Critical couplings of the finite-range well r²(1 − r⁶), from Birman–Schwinger traces

In the continuum in three dimensions, H = −∇² − g v(r) (ħ = 1, mass ½), with v(r) = r²(1 − r⁶) for r < 1 and v = 0 beyond. Bound states with ℓ = 0 appear at couplings g₁ < g₂ < …. Bound the first two from the sums Tₙ = Σⱼ gⱼ⁻ⁿ, then repeat for ℓ = 1 and for ℓ = 2.

Bounds are rounded outwards (lower ones down, upper ones up). Percentages come from the printed numbers.

At zero energy the radial function is f, with f″ + 2f′/r = −g v f and f(0) = 1. It joins 1/r at r = 1 when the Jost function D(g) = f(1) + f′(1) vanishes. In f = Σ(−g)ⁿfₙ, with f₀ = 1, the step from v fₙ to fₙ₊₁ turns r^p into r^(p+2)/((p + 2)(p + 3)). With D = Σ(−g)ⁿdₙ, so that dₙ₊₁ = ∫₀¹ r v fₙ dr:

v f₀ = r² − r⁸
f₁ = r⁴/20 − r¹⁰/110
d₁ = 1/4 − 1/10 = 3/20 = 0.15
v f₁ = r⁶/20 − 13r¹²/220 + r¹⁸/110
f₂ = r⁸/1440 − 13r¹⁴/46200 + r²⁰/46200
d₂ = 1/160 − 13/3080 + 1/2200 = 153/61600 ≈ 0.002483766
d₃ = 1553/99792000, d₄ ≈ 5.116748×10⁻⁸

Decimals are shown rounded, and later steps use unrounded values. D is the determinant Π(1 − g/gⱼ) of a positive kernel, so T₁ = d₁, T₂ = d₁T₁ − 2d₂, and so on by Newton's identities:

T₂ = 9/400 − 153/30800 = 27/1540 ≈ 0.017532468
T₃ = 81/30800 − 459/1232000 + 1553/33264000 = 479/207900 ≈ 0.0023039923
T₄ ≈ 0.00034559885 − 0.000043546551 + 2.3343555×10⁻⁶ − 2.0466991×10⁻⁷ ≈ 0.00030418198

Positivity means Tₙ^(−1/n) < g₁ < Tₙ₋₁/Tₙ. By Bonferroni's inequalities, the first zero of D cut off at order n is a lower bound for odd n and an upper one for even n. A validated node count gives 7.5721440 < g₁ < 7.5721441, and brackets give each printed bound's relative error, from the middle of that interval.

n | Tₙ^(−1/n) | Tₙ₋₁/Tₙ | zero at order n
1 | 6.66 (12%) | none | 6.66 (12%)
2 | 7.552 (0.27%) | 8.56 (13%) | 7.631 (0.78%)
3 | 7.57134 (0.011%) | 7.610 (0.50%) | 7.5707 (0.019%)
4 | 7.572105 (0.00052%) | 7.5744 (0.030%) | 7.572167 (0.00030%)

Four traces also define a 2×2 Ritz problem, (T₁ − gT₂)(T₃ − gT₄) = (T₂ − gT₃)², or g² − 212.0176g + 1548.265 = 0. Its roots G₁ ≈ 7.573033 and G₂ ≈ 204.44 give g₁ ≤ 7.57304, 2.5 times closer than T₃/T₄, and g₂ ≤ 205. Taking G₂⁻⁴ ≈ 5.72×10⁻¹⁰ out of T₄ gives g₁ ≥ 7.572108, barely above 7.572105. Taking G₁⁻² ≈ 0.017437 out of T₂ gives g₂ ≥ 102, which is 9.5% below the node count's g₂ ≈ 112.75.

For ℓ = 1, the divisor is (p + 2)(p + 5) and D = f(1) + f′(1)/3:
v f₀ = r² − r⁸
f₁ = r⁴/28 − r¹⁰/130
d₁ = 1/12 − 1/30 = 1/20 = 0.05
v f₁ = r⁶/28 − 79r¹²/1820 + r¹⁸/130
f₂ = r⁸/2464 − 79r¹⁴/433160 + r²⁰/59800
d₂ = 1/672 − 79/76440 + 1/7800 = 297/509600 ≈ 0.0005828100
d₃ = 89827/30347856000, d₄ ≈ 8.378961×10⁻⁹
T₂ = 1/400 − 297/254800 = 17/12740 ≈ 0.001334380
T₃ = 17/254800 − 297/10192000 + 89827/10115952000 = 1091/23483460 ≈ 0.00004645823
T₄ ≈ 2.3229115×10⁻⁶ − 7.776900×10⁻⁷ + 1.479956×10⁻⁷ − 3.35158×10⁻⁸ ≈ 1.659701×10⁻⁶
Then g² − 372.8298g + 9632.236 = 0, so 27.8610 ≤ g₁ ≤ 27.928 and, from T₂, 138 ≤ g₂ ≤ 345.

For ℓ = 2, the divisor is (p + 2)(p + 7) and D = f(1) + f′(1)/5:
v f₀ = r² − r⁸
f₁ = r⁴/36 − r¹⁰/150
d₁ = 1/20 − 1/50 = 3/100 = 0.03
v f₁ = r⁶/36 − 31r¹²/900 + r¹⁸/150
f₂ = r⁸/3744 − 31r¹⁴/239400 + r²⁰/75000
d₂ = 1/1440 − 31/63000 + 1/15000 = 113/420000 ≈ 0.0002690476
d₃ ≈ 1.146382×10⁻⁶, d₄ ≈ 2.844825×10⁻⁹
T₂ = 9/10000 − 113/210000 = 19/52500 ≈ 0.0003619048
T₃ = 19/1750000 − 113/14000000 + 1605497/466830000000 = 12973/2084062500 ≈ 6.224861×10⁻⁶
T₄ ≈ 1.867458×10⁻⁷ − 9.736961×10⁻⁸ + 3.439147×10⁻⁸ − 1.137930×10⁻⁸ ≈ 1.123884×10⁻⁷
Then g² − 581.2189g + 28971.88 = 0, so 54.617 ≤ g₁ ≤ 55.07 and, from T₂, 176 ≤ g₂ ≤ 527.

In these two cases node counts give g₁ ≈ 27.8668 and 54.671, and g₂ ≈ 163.09 and 219.29, so g₂/g₁ goes from 14.9 to 5.85 and 4.01. Bargmann's 1/T₁ now falls short of g₁ by 28% and 39%, and T₂^(−1/2) by 1.8% and 3.9%. Since 55.07 < 102, the first ℓ = 2 level binds before the second ℓ = 0 level.